Effective mass along ∇z from the ground state's density, in a face-centred orthorhombic lattice with space group F222

In the infinite continuum, H = −∇² + (∇²√ρ)/√ρ has ground state √ρ, where

ρ = 1 + 0.25 C₁ + 0.4 C₂ − 0.5 C₃
C₁ = cos 2z
C₂ = cos x cos y cos z
C₃ = sin x sin y sin z

The coordinates are the phases of the reciprocal basis vectors, in which ∇² = ∂x² + 1.5∂y² + 0.5∂z². For small k along ∇z the lowest band is φ|k|². Bound φ = m/m*, which is also a mean-field condensate's superfluid fraction at this density.

Bounds are rounded outwards (lower ones down, upper ones up). Percentages come from the printed numbers.

For periodic u, the state √ρ exp(iκ(z + u)) has energy κ²J, where J = ⟨ρ|∇(z + u)|²⟩ is a mean over the cell. The best u is exact to order κ², so φ = min J/0.5. Subdividing the cell proves 0.24 ≤ ρ ≤ 1.66, so φ ≥ 0.24. By Cauchy–Schwarz, any conserved current also gives a lower bound. A uniform one gives φ ≥ 1/⟨1/ρ⟩ ≥ 0.89, and straight streamlines (Leggett) the mean of each line's harmonic mean, φ ≥ 0.90. At fixed z, ρ averages to 1 + 0.25 cos 2z, so the best u(z) gives the harmonic mean of that, φ ≤ 0.969.

Any u has a residual r = ∇·ρ∇(z + u), and correcting it would lower J by exactly ⟨r (−∇·ρ∇)⁻¹ r⟩. Replacing ρ there by its extremes puts the minimum between J − R/0.24 and J − R/1.66, where R = ⟨r (−∇²)⁻¹ r⟩. These eleven waves are needed, with −∇²f = tf:

wave | t | mean square
f₁ = sin 2z | 2 | 1/2
f₂ = sin x sin y cos z | 3 | 1/8
f₃ = cos x cos y sin z | 3 | 1/8
f₄ = cos 2x sin 2z | 6 | 1/4
f₅ = sin x sin y cos 3z | 7 | 1/8
f₆ = cos x cos y sin 3z | 7 | 1/8
f₇ = cos 2y sin 2z | 8 | 1/4
f₈ = sin 4z | 8 | 1/2
f₉ = sin 2x sin 2y | 10 | 1/4
f₁₀ = sin 2x sin 2y cos 2z | 12 | 1/8
f₁₁ = cos 2x cos 2y sin 2z | 12 | 1/8

∇z·∇C₁ = −f₁, ∇z·∇C₂ = −0.5 f₃ and ∇z·∇C₃ = 0.5 f₂. So u = 0 has r = −0.25 f₁ − 0.25 f₂ − 0.2 f₃ and R = 0.25²×(1/2)/2 + 0.25²×(1/8)/3 + 0.2²×(1/8)/3 ≈ 0.01990, giving 0.834 ≤ φ ≤ 0.977, which gains nothing from below. Next vary u in f₁, f₂ and f₃.

−∇·(C₁∇f₁) = 2 f₈
−∇·(C₂∇f₁) = (1/2) f₃ + (3/2) f₆
−∇·(C₃∇f₁) = (1/2) f₂ − (3/2) f₅
−∇·(C₁∇f₂) = f₂ + 2 f₅
−∇·(C₂∇f₂) = (5/8) f₉ + (3/4) f₁₀
−∇·(C₃∇f₂) = (1/8) f₁ − (3/8) f₄ − (1/2) f₇ + (3/4) f₁₁
−∇·(C₁∇f₃) = −f₃ + 2 f₆
−∇·(C₂∇f₃) = (1/8) f₁ + (3/8) f₄ + (1/2) f₇ + (3/4) f₁₁
−∇·(C₃∇f₃) = (5/8) f₉ − (3/4) f₁₀

With coefficients c₁, c₂ and c₃, J = 0.5 + 0.25 c₁ + 0.0625 c₂ + 0.05 c₃ + c₁² − 0.0625 c₁c₂ + 0.05 c₁c₃ + 0.40625 c₂² + 0.34375 c₃². Near its minimum, u = −0.13 f₁ − 0.09 f₂ − 0.06 f₃ has J ≈ 0.47996 and
r = 0.007375 f₁ + 0.01 f₂ − 0.009 f₃ + 0.025875 f₄ + 0.1425 f₅ + 0.108 f₆ + 0.0345 f₇ + 0.065 f₈ + 0.00375 f₉ + 0.0495 f₁₀ − 0.01575 f₁₁.
Then R ≈ 0.000950 (its largest parts being 38% from f₅, 28% from f₈ and 22% from f₆), so 0.9520 ≤ φ ≤ 0.9588. The best u has the symmetry of ∇z·∇ρ, and all such waves up to a cutoff give:

symmetrized waves in u | J/0.5 ≤ | φ ≥ | φ ≤ | width/(1 − φ) | time
3 with t ≤ 3 | 0.9599 | 0.9524 | 0.9589 | 15% | 1 ms
8 with t ≤ 8 | 0.95799 | 0.95713 | 0.95787 | 1.8% | 0.9 ms
21 with t ≤ 15 | 0.95779 | 0.95758 | 0.95776 | 0.43% | 1 ms
49 with t ≤ 28 | 0.9577215 | 0.9577099 | 0.9577198 | 0.023% | 2 ms
117 with t ≤ 51 | 0.95771769 | 0.95771695 | 0.95771758 | 0.0015% | 3 ms

So 1.04414915 ≤ m*/m ≤ 1.04414984. Second order in ρ − 1 gives 1 − 0.01990/0.5, which is provably too high, by about 5.9% of 1 − φ. Along ∇x, φ lies in [0.9816, 0.9817], so that direction is lighter. Along ∇y, φ lies in [0.9724, 0.9725], so that direction is lighter.

Changing the modulation gives:

ρ | second order | certified φ
1 + 0.125 C₁ + 0.2 C₂ − 0.25 C₃ | 0.9901 | [0.9898, 0.9899]
1 + 0.4 C₂ − 0.5 C₃ | 0.9915 | [0.9912, 0.9913]
1 + 0.25 C₁ − 0.5 C₃ | 0.9635 | [0.9609, 0.9610]
1 + 0.25 C₁ + 0.4 C₂ | 0.9654 | [0.9650, 0.9651]